Certified correlations of the spin-½ XX chain with a field along x

Each site n ∈ ℤ has a spin Sₙ of length ½ (ħ = 1), and

H = Σₙ [SˣₙSˣₙ₊₁ + SʸₙSʸₙ₊₁ − 0.5 Sˣₙ].

Bound the mean of O = SᶻₙSᶻₙ₊₁, averaged over n, in every ground state, and then other correlations.

Bounds are rounded outwards (lower ones down, upper ones up). Widths come from the printed bounds.

The spectrum of O runs from −0.25 to 0.25. A matrix-product state of bond dimension χ = 48 has energy at most U = −0.3344 per site. A ground state of H is a trial state for H + tΣₙO, so if that operator's energy is at least L(t), then t⟨O⟩ ≥ L(t) − U.

For t = 2, that operator is the sum of the translates of

K = 0.5 (Sˣ₁Sˣ₂ + Sʸ₁Sʸ₂) + 0.5 (Sˣ₂Sˣ₃ + Sʸ₂Sʸ₃) − 0.07 Sˣ₁ − 0.36 Sˣ₂ − 0.07 Sˣ₃ + Sᶻ₁Sᶻ₂ + Sᶻ₂Sᶻ₃.

The lowest of the 8 levels of K is −0.7043. So ⟨O⟩ ≥ (−0.705 + 0.3344)/2 ≥ −0.186.

For t = −0.5, take

K = 0.34 (Sˣ₁Sˣ₂ + Sʸ₁Sʸ₂) + 0.32 (Sˣ₂Sˣ₃ + Sʸ₂Sʸ₃) + 0.34 (Sˣ₃Sˣ₄ + Sʸ₃Sʸ₄) − 0.1 Sˣ₁ − 0.15 Sˣ₂ − 0.15 Sˣ₃ − 0.1 Sˣ₄ − 0.21 Sᶻ₁Sᶻ₂ − 0.08 Sᶻ₂Sᶻ₃ − 0.21 Sᶻ₃Sᶻ₄.

The lowest of the 16 levels of K is −0.3046. So ⟨O⟩ ≤ (−0.305 + 0.3344)/(−0.5) ≤ −0.058.

Averaged over translations, any state's density matrix on S₁…S₆ has equal marginals on its first and last five spins. Minimizing the energy over all such matrices, at round values of t picked with hindsight from the optimization below, gives:

t | L(t) | ⟨O⟩
−1 | −0.289 | ≤ −0.045
−0.5 | −0.297 | ≤ −0.074
−0.2 | −0.3218 | ≤ −0.063
0.2 | −0.3650 | ≥ −0.153
0.5 | −0.403 | ≥ −0.138
1 | −0.474 | ≥ −0.140

With t optimized for each side, and shown rounded, the interval closes as follows. Each row rests on separate certificates, which are not printed. At infinite t, H drops out, which leaves a bound on O alone, such as an end of its spectrum. Widths are fractions of the operator's spectral range.

cluster | L(0) | best t (lower, upper) | ⟨O⟩ | width | time
S₁S₂ | −0.50001 | ∞, −0.875 | −0.25 to −0.060 | 38% | 0.02 s
S₁S₂S₃ | −0.371 | 1.43, −0.85 | −0.182 to −0.060 | 24% | 0.02 s
S₁…S₄ | −0.357 | 0.97, −0.708 | −0.166 to −0.066 | 20% | 0.03 s
S₁…S₅ | −0.349 | 0.79, −0.57 | −0.148 to −0.071 | 15% | 0.05 s
S₁…S₆ | −0.3424 | 0.59, −0.45 | −0.136 to −0.076 | 12% | 0.2 s

Without any U, S₁…S₆ allows −0.25 to 0.25; with U = −0.24999 (χ = 1), −0.199 to 0.035; with U = −0.318 (χ = 2), −0.156 to −0.047; with U = −0.332 (χ = 4), −0.140 to −0.071.

The same method bounds other means. The last two columns, from the density matrix that gives L(0) and from the trial state, are uncertified.

operator | spectral range | proved on S₁…S₆ | width | at L(0) | trial state
SˣₙSˣₙ₊₁ + SʸₙSʸₙ₊₁ | 1 | −0.334 to −0.275 | 5.9% | −0.307 | −0.299
Sˣₙ | 1 | 0.002 to 0.117 | 12% | 0.071 | 0.071
SˣₙSˣₙ₊₁ | 0.5 | −0.183 to −0.078 | 21% | −0.126 | −0.117
SᶻₙSᶻₙ₊₁ | 0.5 | −0.136 to −0.076 | 12% | −0.108 | −0.097
SʸₙSʸₙ₊₁ | 0.5 | −0.214 to −0.140 | 15% | −0.180 | −0.182
SˣₙSˣₙ₊₂ | 0.5 | 0.011 to 0.144 | 27% | 0.054 | 0.057
SᶻₙSᶻₙ₊₂ | 0.5 | −0.035 to 0.048 | 17% | 0.006 | 0.004
SʸₙSʸₙ₊₂ | 0.5 | 0.061 to 0.190 | 26% | 0.130 | 0.137
SˣₙSˣₙ₊₃ | 0.5 | −0.141 to 0.040 | 36% | −0.015 | −0.022

These averages over n have consequences. The spins Sₙ and Sₙ₊₁ are entangled for at least some n, as −0.275 < −0.25, the limit for separable states. The signs of ⟨SᶻₙSᶻₙ₊₂⟩ and ⟨SˣₙSˣₙ₊₃⟩ stay open.